Barta's bound for the Heisenberg model on an 11-site fragment of the honeycomb lattice

For 11 spins 1/2, H = Σ Sᵢ·Sⱼ over 11 bonds: 1–2, 1–5, 2–6, 3–4, 3–7, 5–8, 6–7, 6–9, 7–10, 8–9, 10–11. Bound the lowest energy E with total Sᶻ = 1/2, and the step from E to the lowest energy with Sᶻ = 3/2.

Bounds are rounded outwards (lower ones down, upper ones up) unless marked “about”. Errors and the step's range come from the printed bounds.

Rotating the sublattice {1,3,6,8,10} by π about z (Marshall) makes every exchange element −1/2, so E ≥ min Hψ/ψ for any ψ > 0 on the 462 configurations with 5 spins down. By Lieb–Mattis the ground state has spin (6 − 5)/2 = 1/2, so E is its energy. If a counts antiparallel bonds, ψ = 1 has Hψ/ψ = 2.75 − a. As a is at most 11 and averages 11×2×5×6/(11×10) = 6, −8.25 ≤ E ≤ −3.250.

Take ψ = tᵃ with t = 1.38. Exchanging an antiparallel bond's spins adds −½t^(the change in a) to the diagonal energy. The worst configuration at each a:
a | configurations | down spins of the worst | Hψ/ψ
11 | 1 | {1,3,6,8,10} | −2.75 − ½(2t⁻¹ + 4t⁻² + 4t⁻³ + t⁻⁴) ≥ −5.424
10 | 5 | {2,3,5,9,10} | −2.25 − ½(6t⁻¹ + 4t⁻²) ≥ −5.475
9 | 19 | {2,4,5,9,10} | −1.75 − ½(2t + 3t⁻¹ + 4t⁻²) ≥ −5.268
8 | 56 | {1,2,3,8,10} | −1.25 − ½(t³ + 2 + 4t⁻¹ + t⁻²) ≥ −5.276
7 | 96 | {1,3,7,8,10} | −0.75 − ½(t⁴ + 2t + 2 + 2t⁻²) ≥ −5.469
6 | 110 | {2,3,5,6,7} | −0.25 − ½(2t³ + t + 2 + t⁻²) ≥ −4.831
5 | 86 | {1,3,5,7,10} | 0.25 − ½(t⁴ + 2t² + 2t) ≥ −4.848
4 | 66 | {1,2,4,6,9} | 0.75 − ½(t⁴ + 2t² + t) ≥ −3.658
3 | 21 | {1…5} | 1.25 − ½(2t³ + t²) ≥ −2.331
2 | 1 | {1,2,5,8,9} | 1.75 − ½(2t) ≥ 0.370
1 | 1 | {3,4,7,10,11} | 2.25 − ½(t⁴) ≥ 0.436
So E ≥ −5.475. Raising t worsens the row a = 7, and lowering it a = 10. Numerically, those values of a hold 14% and 17% of the true state's weight.

For comparison, H is the sum of the stars of 2 and 3 bonds around {1,3,6,8,10}, with the minima −(2 + 2)/4 and −(3 + 2)/4, so E ≥ −4×1 − 1.25 = −5.25.

The eigenvector certifies −4.87406 ≤ E ≤ −4.87405. Barta's and Rayleigh's bounds, each optimized, with parameters counted after symmetry and errors relative to that upper end:
  tᵃ (1 parameter): −5.473 (12%) and −4.585 (5.9%)
  a factor per bond and site (12 parameters): −5.074 (4.1%) and −4.757 (2.4%)
  + pairs at distance 2 (20 parameters): −5.011 (2.8%) and −4.841 (0.68%)
  + all pairs (26 parameters, 0.1 s): −4.970 (2.0%) and −4.8679 (0.13%)
Rayleigh's best t is about 1.662, and at its unrounded value Barta's bound is about −8.0.

With 4 spins down, such functions give [−4.205, −4.1115]. So by them alone the step lies between −4.205 + 4.8679 = 0.6629 and −4.1115 + 4.97 = 0.8585. That sector's eigenvector certifies [−4.11681, −4.11680], and the two eigenvectors narrow the difference to [0.75724, 0.75726].